Random isotopes in a harmonic plaquette square lattice: the zero-point energy

Atoms of mass 1 on the infinite plaquette square lattice (disjoint 2×2 plaquettes, joined by link bonds) have one displacement x each. A site has 2 plaquette bonds and 2 link bonds. A bond costs ½K(x_i − x_j)², with K = 2 (plaquette) and 1 (link). Independently, with probability 1/2, each atom has its mass multiplied by 2.
Bound the quantum ground-state energy per atom, e, with ħ = 1.

Bounds and ranges, including those in percent, are rounded outwards (lower ends down, upper ends up). Gaps and other percentages come from the printed bounds.

Let ξ = 1 or 1/2 be the factor on an atom's inverse mass, so that ξ_k = ⟨ξᵏ⟩ = 3/4, 5/8, 9/16, 17/32, 33/64. With D the force-constant matrix in mass-weighted coordinates, e = ½ tr √D per atom. This is 1.166781 to 1.166823 if every ξ = 1, and 0.825039 to 0.825068 if every ξ = 1/2. It is jointly concave in the ξ's and, as a trace norm, jointly convex in their square roots. By Jensen's inequality, the uniform crystal with ξ = 3/4 gives e ≤ 1.01050, and that with ξ = 0.7285 ≤ ⟨√ξ⟩² gives e ≥ 0.99587. The latter is also the energy of two pure domains, up to rounding, and in that form e ≥ 1/2 × 1.166781 + 1/2 × 0.825039 ≥ 0.99591.

At most μ₀ = 1 mode per atom can have ω > 0. The moments μ_k = tr Dᵏ per atom are sums over closed walks on the atoms. Staying has the weight 6/m, and stepping along a bond −K/m. Using one atom j times brings a factor ξ_j:
μ₁ = 6ξ₁ = 9/2
μ₂ = 36ξ₂ + 10ξ₁² = 225/8
μ₃ = 216ξ₃ + 180ξ₁ξ₂ = 1647/8
μ₄ = 1296ξ₄ + 1440ξ₁ξ₃ + 754ξ₂² + 132ξ₁²ξ₂ + 50ξ₁⁴ = 211553/128
μ₅ = 7776ξ₅ + 10800ξ₁ξ₄ + 11820ξ₂ξ₃ + 1980ξ₁²ξ₃ + 1980ξ₁ξ₂² + 1500ξ₁³ξ₂ = 1800981/128

Now 2e sums ω over the modes, and μ_k sums ω²ᵏ. By Hölder's inequality, e ≤ ½√(μ₀μ₁) ≤ 1.0607 and e ≥ ½√(μ₁³/μ₂) ≥ 0.8999. Polynomials that are nonnegative for ω ≥ 0 and have no odd power beyond ω, summed over the modes, do better:
(ω − 1.5)²(ω − 3)²(ω² + 9ω + 24.75) = ω⁶ − 27ω⁴ + 379.6875ω² − 820.125ω + 501.1875 ≥ 0, so 1640.25e ≤ 501.1875μ₀ + 379.6875μ₁ − 27μ₂ + μ₃, or e ≤ 1.0098.
ω(ω − 2)²(ω − 3)²(31ω³ + 310ω² + 1111ω + 1500) = 31ω⁸ − 842ω⁶ + 8623ω⁴ − 50004ω² + 54000ω ≥ 0, so 108000e ≥ 50004μ₁ − 8623μ₂ + 842μ₃ − 31μ₄, or e ≥ 0.9685.

Such polynomials with n double roots need the moments up to μ_2n, and the best roots are Gauss nodes. The moments are exact, from an expansion in the fluctuations of ξ with the listed number of terms.
n | μ_2n/μ_(2n−1) | terms | e ≥ | e ≤ | gap/upper bound | seconds from n − 1 to n
2 | 8.03 | 220 | 0.969 | 1.009 | 4.0% | 0.002
3 | 8.86 | 1208 | 0.9852 | 1.0010 | 1.6% | 0.005
4 | 9.31 | 6124 | 0.9911 | 0.9987 | 0.76% | 0.01
5 | 9.60 | 29620 | 0.9936 | 0.9979 | 0.43% | 0.06
6 | 9.80 | 140232 | 0.99479 | 0.99747 | 0.27% | 0.3
8 | 10.1 | 3007764 | 0.99587 | 0.99710 | 0.12% | 11
The moments haven't caught up with the lower bound from uniform crystals, and 0.99591 ≤ e ≤ 0.99710.

The random mixture lies at most 0.12% above two pure domains. At other probabilities, with n = 7 or the domains for the lower bound:
probability | μ₁ | μ₂ | e ≥ | e ≤ | excess over domains
0.1 | 5.7 | 42.325 | 1.13260 (domains) | 1.13332 | at most 0.063%
0.25 | 5.25 | 36.90625 | 1.08134 (domains) | 1.08243 | at most 0.11%
0.75 | 3.75 | 19.65625 | 0.91047 (domains) | 0.91157 | at most 0.13%
0.9 | 3.3 | 14.725 | 0.85921 (domains) | 0.85996 | at most 0.087%